A particle in an octomino with two partitions

· · · A
B C D E
F G H ·

A to H are unit squares. Walls of zero thickness stand between B and F and between C and G. Bound the lowest eigenvalue λ of the continuum −∇² in the lettered region, with ψ = 0 on its walls. How is the kinetic energy shared between the directions?

Bounds, including the ranges in percent, are rounded outwards (lower ones down, upper ones up). Gaps and those ranges come from the printed bounds.

Enlarging the region lowers λ, so the enclosing 4×3 box gives λ ≥ π²(1/16 + 1/9) ≥ 1.713. Rounding it into a disc of the same area 8 also lowers it (Faber–Krahn), so λ ≥ 2.4048²π/8 ≥ 2.271. Along a wall-to-wall chord of length ℓ, the kinetic energy is at least π²/ℓ² per unit probability. Summed over the axis-parallel chords through a point, 1/ℓ² is 1/16 + 1/4 = 5/16 in D and E; 1/9 + 1/4 = 13/36 in H; 1/16 + 1 = 17/16 in B and C; 1/9 + 1 = 10/9 in F and G; 1/4 + 1 = 5/4 in A. So λ ≥ 5π²/16 ≥ 3.084.

The inscribed 4×1 rectangle BCDE gives λ ≤ 17π²/16 ≤ 10.49. A better trial state mixes the normalized ground states of four rectangles, each extended by zero: u₁ on BCDE (4×1, level 10.49), u₂ on FGH (3×1, level 10.97), u₃ on AE (1×2, level 12.34) and u₄ on DH (1×2, level 12.34). Where they overlap, (∫uᵢuⱼ, ∫∇uᵢ·∇uⱼ) is (0.144, 0.445) for u₁u₃; (0.347, 1.08) for u₁u₄; (0.214, 0.767) for u₂u₄. These are rounded to the safe side, and ψ = 10u₁ + 4u₂ + 2u₃ + 7u₄ has ∫ψ² ≥ 235.324 and ∫|∇ψ|² ≤ 2090.492, so λ ≤ 8.884.

Hersch's method gives each shared edge its own number p, and adds p∫ψ² over that edge to the energy on one side and −p∫ψ² on the other, which changes nothing in total. Each square then separates into intervals with these Robin coefficients at their ends (∞ at walls), and λ is at least the lowest square's level. The table gives each interval's two coefficients and its ground state, with rounded constants and coordinates measured within the square, and adds up the exact levels, each rounded down.

square | x ends: ground state | y ends: ground state | level ≥
A | (∞, ∞): sin(πx) | (−2, ∞): sinh(1.92(1−y)) | 9.86 − 3.67 = 6.19
B | (∞, −2): sinh(1.92x) | (∞, ∞): sin(πy) | −3.67 + 9.86 = 6.19
C | (2, −2): exp(2x) | (∞, ∞): sin(πy) | −4.00 + 9.86 = 5.86
D | (2, 0.8): cos(1.45x − 0.94) | (0.8, ∞): sin(1.96(1−y)) | 2.09 + 3.83 = 5.92
E | (−0.8, ∞): sin(0.759(1−x)) | (∞, 2): sin(2.29y) | 0.57 + 5.23 = 5.80
F | (∞, −2): sinh(1.92x) | (∞, ∞): sin(πy) | −3.67 + 9.86 = 6.19
G | (2, −2): exp(2x) | (∞, ∞): sin(πy) | −4.00 + 9.86 = 5.86
H | (2, ∞): sin(2.29(1−x)) | (∞, −0.8): sin(0.759y) | 5.23 + 0.57 = 5.80

Hence λ ≥ 5.80, set by E and H. Subdividing tightens this. Each row below uses the optimal p on its grid for the lower bound, and Rayleigh–Ritz with piecewise biquadratic functions for the upper one. Graded parts grow as 1:3:5:… from both ends.

parts per side | numbers p | functions | lower | upper | gap/upper | time
1 | 7 | 15 | 5.88 | 7.59 | 23% | 6 ms
2 equal | 46 | 93 | 6.34 | 7.39 | 14% | 20 ms
4 equal | 220 | 441 | 6.71 | 7.27 | 7.7% | 40 ms
8 equal | 952 | 1905 | 6.93 | 7.22 | 4.0% | 0.1 s
8 graded | 952 | 1905 | 7.05 | 7.18 | 1.8% | 0.1 s
16 graded | 3952 | 7905 | 7.131 | 7.170 | 0.54% | 0.6 s

The certificate's 5.80 closes 66% of the gap between the chords' 3.084 and the upper bound 7.170.

Let T be the ground state's kinetic energy along the x axis. Multiplying that term by t is the same as dividing lengths along the axis by √t, and the new level is at most 7.170 + (t − 1)T.

t | lower | upper | hence
0.25 | 4.175 | 4.198 | T ≤ 4.00
0.64 | 5.953 | 6.003 | T ≤ 3.39
0.81 | 6.544 | 6.601 | T ≤ 3.30
1.21 | 7.642 | 7.709 | T ≥ 2.24
1.44 | 8.138 | 8.208 | T ≥ 2.20
4 | 11.169 | 11.225 | T ≥ 1.33

With 7.131 ≤ λ ≤ 7.170, T is 31% to 47% of λ along x (the best trial state has 38.7%).